Three qubits on a triangle with Heisenberg exchange, and one mode with transverse coupling

With Pauli matrices X, Y, Z and an untruncated oscillator a, in units of a's quantum,
H = −0.5(X₁X₂ + Y₁Y₂ + Z₁Z₂ + X₁X₃ + Y₁Y₃ + Z₁Z₃ + X₂X₃ + Y₂Y₃ + Z₂Z₃) + a†a + 0.4(X₁ − X₂ + X₃)(a + a†).
Bound the ground energy E from below, by sums of squares and by constraints on the ground state's moments.

Bounds are rounded outwards (lower ones down, upper ones up). Gaps and percentages come from the printed numbers, unless stated otherwise.

H is real and commutes with X₁X₂X₃, Y₁Y₂Y₃(−1)^(a†a) and the relabelling (3 → 1, 1 → 3). A Ritz state with up to 12 quanta gives E ≤ −1.7807616, which is S ≈ 0.281 below the uncoupled level at −1.500. Dropping the square A†A with A = 0.4(X₁ − X₂ + X₃) + a leaves −0.48 − 0.18(X₁X₂ + X₂X₃) − 0.5(Y₁Y₂ + Z₁Z₂ + Y₁Y₃ + Z₁Z₃ + Y₂Y₃ + Z₂Z₃) − 0.82X₁X₃, so E ≥ −2.2212, a gap of 1.6 S.

Any other squares A†A may be dropped too, if what remains acts on the qubits alone. Letting A combine a, a† and qubit operators of the same symmetry gives −1.8009, closing 95% of that gap. Further terms in A, the best pair first, with the runners-up in brackets:
X₁X₃a and X₁X₃a†: −1.7985, 96% closed (in their place, the pair with Y₁Y₃a would reach about −1.8006 and that with Z₁Z₃a −1.8006).

Pruned and rounded, such a certificate is H = R + Σ Qᵢⱼvᵢ†vⱼ, with Q positive semidefinite and given by its lower triangle:
v = (X₁ + X₃, X₂, i(Y₁Z₂ + Z₂Y₃), i(Z₁Y₂ + Y₂Z₃), Y₁X₂Y₃, Z₁X₂Z₃, a, a†),
Q = [0.171; −0.178, 0.2; 0.092, −0.111, 0.075; −0.092, 0.111, −0.074, 0.075; −0.023, 0.044, −0.047, 0.047, 0.055; −0.023, 0.044, −0.047, 0.047, 0.054, 0.055; 0.318, −0.286, 0.09, −0.09, 0.077, 0.077, 0.874; 0.082, −0.114, 0.09, −0.09, −0.077, −0.077, 0, 0.126].
Expanding reproduces H's terms with oscillators, here up to adjoints and relabelling:
X₁a: 0.318 + 0.082 = 0.4
X₂a: −0.286 − 0.114 = −0.4
a†a: 0.874 + 0.126 = 1
iY₁Z₂a: −0.09 + 0.09 = 0
iZ₁Y₂a: 0.09 − 0.09 = 0
Y₁X₂Y₃a: 0.077 − 0.077 = 0
Z₁X₂Z₃a: 0.077 − 0.077 = 0
What remains is R = −1.078 + 0.004(X₁X₂ + X₂X₃) − 0.734X₁X₃ − 0.738(Y₁Y₃ + Z₁Z₃), whose lowest eigenvalue gives E ≥ −1.82. This short version closes 91% of the first gap.

Allowing every A that is linear in the oscillator is the same as minimizing ⟨H⟩ over moments of degree 2 with all ⟨A†A⟩ ≥ 0, and gives −1.7828. An eigenstate also has ⟨[H, O]⟩ = 0, which that optimum violates. Of the most violated cases, these four gain most, with shares from unrounded bounds:
[H, X₂a] = 0.4 − 0.4(X₁X₂ + X₂X₃) − X₂a + i(Y₁Z₂a − Z₁Y₂a − Y₂Z₃a + Z₂Y₃a) has the mean −0.013. Imposed alone, it closes 3.1% of what is left.
[H, X₁a] = −0.4 + 0.4(X₁X₂ − X₁X₃) − X₁a − i(Y₁Z₂a − Z₁Y₂a + Y₁Z₃a − Z₁Y₃a) has the mean 0.0063. Imposed alone, it closes 2.0% of what is left.
[H, Y₁X₂Y₃a] = 0.4Y₁Y₃ + 0.4i(Y₁X₂Z₃ + Z₁X₂Y₃) + i(Y₁Z₂a − Y₁Z₃a − Z₁Y₃a + Z₂Y₃a) − Y₁X₂Y₃a + 0.8i(Y₁X₂Z₃a² + Y₁X₂Z₃a†a + Z₁X₂Y₃a² + Z₁X₂Y₃a†a) has the mean −0.0063. Imposed alone, it closes under 1% of what is left.
[H, Z₁X₂Z₃a] = 0.4Z₁Z₃ − 0.4i(Y₁X₂Z₃ + Z₁X₂Y₃) − i(Z₁Y₂a − Y₁Z₃a − Z₁Y₃a + Y₂Z₃a) − Z₁X₂Z₃a − 0.8i(Y₁X₂Z₃a² + Y₁X₂Z₃a†a + Z₁X₂Y₃a² + Z₁X₂Y₃a†a) has the mean −0.0063. Imposed alone, it closes under 1% of what is left.
A ground state has ⟨O†[H, O]⟩ ≥ 0 as well, since O cannot lower its energy. One case limits the fourth moment:
O = a²: ⟨0.8(X₁a†²a − X₂a†²a + X₃a†²a) + 2a†²a²⟩ ≤ 0.

In the table O runs over the products whose commutator fits the degree, and ⟨Oᵢ†[H, Oⱼ]⟩ is a positive matrix.
constraints | moments | lower bound | gap/S | time
degree 2: squares | 33 | −1.7828 | 0.0073 | 20 ms
and [H, O] | 33 | −1.78165 | 0.0032 | 20 ms
and O†[H, O] | 33 | −1.78165 | 0.0032 | 70 ms
degree 4: squares alone | 80 | −1.7828 | 0.0073 | 70 ms
and O†[H, O] for O = a² | 80 | −1.78095 | 6.7e-4 | 50 ms
and [H, O] | 80 | −1.780859 | 3.5e-4 | 50 ms
and O†[H, O] | 80 | −1.7807669* | 1.9e-5 | 0.6 s
*Proved, but the solver was too inaccurate to tell whether these constraints give more.
Squares of degree 4 alone gain nothing, as their quartic terms cannot cancel. The solver's residuals are bounded with the ground state's ‖aᵏψ‖ ≤ 1.2ᵏ, which follows from taking those powers for O. Maximizing ⟨H⟩ under the last row's constraints gives E ≤ −1.7807557 with no trial state.

With ⟨H⟩ held below the Ritz bound, the sixth row encloses these moments of the equal mixture of ground states:
moment | first row's optimum (uncertified) | proved
⟨X₁X₂⟩ | −0.597 | [−0.599, −0.596]
⟨Y₁Y₂⟩ | 0.617 | [0.618, 0.620]
⟨Z₁Z₂⟩ | 0.617 | [0.618, 0.620]
⟨X₁X₃⟩ | 0.194 | [0.1962, 0.1973]
⟨Y₁Y₃⟩ | 0.403 | [0.400, 0.403]
⟨Z₁Z₃⟩ | 0.403 | [0.400, 0.403]
⟨X₁a⟩ | −0.468 | [−0.4653, −0.4649]
⟨X₂a⟩ | 0.381 | [0.3723, 0.3732]
⟨a²⟩ | 0.527 | [0.5209, 0.5215]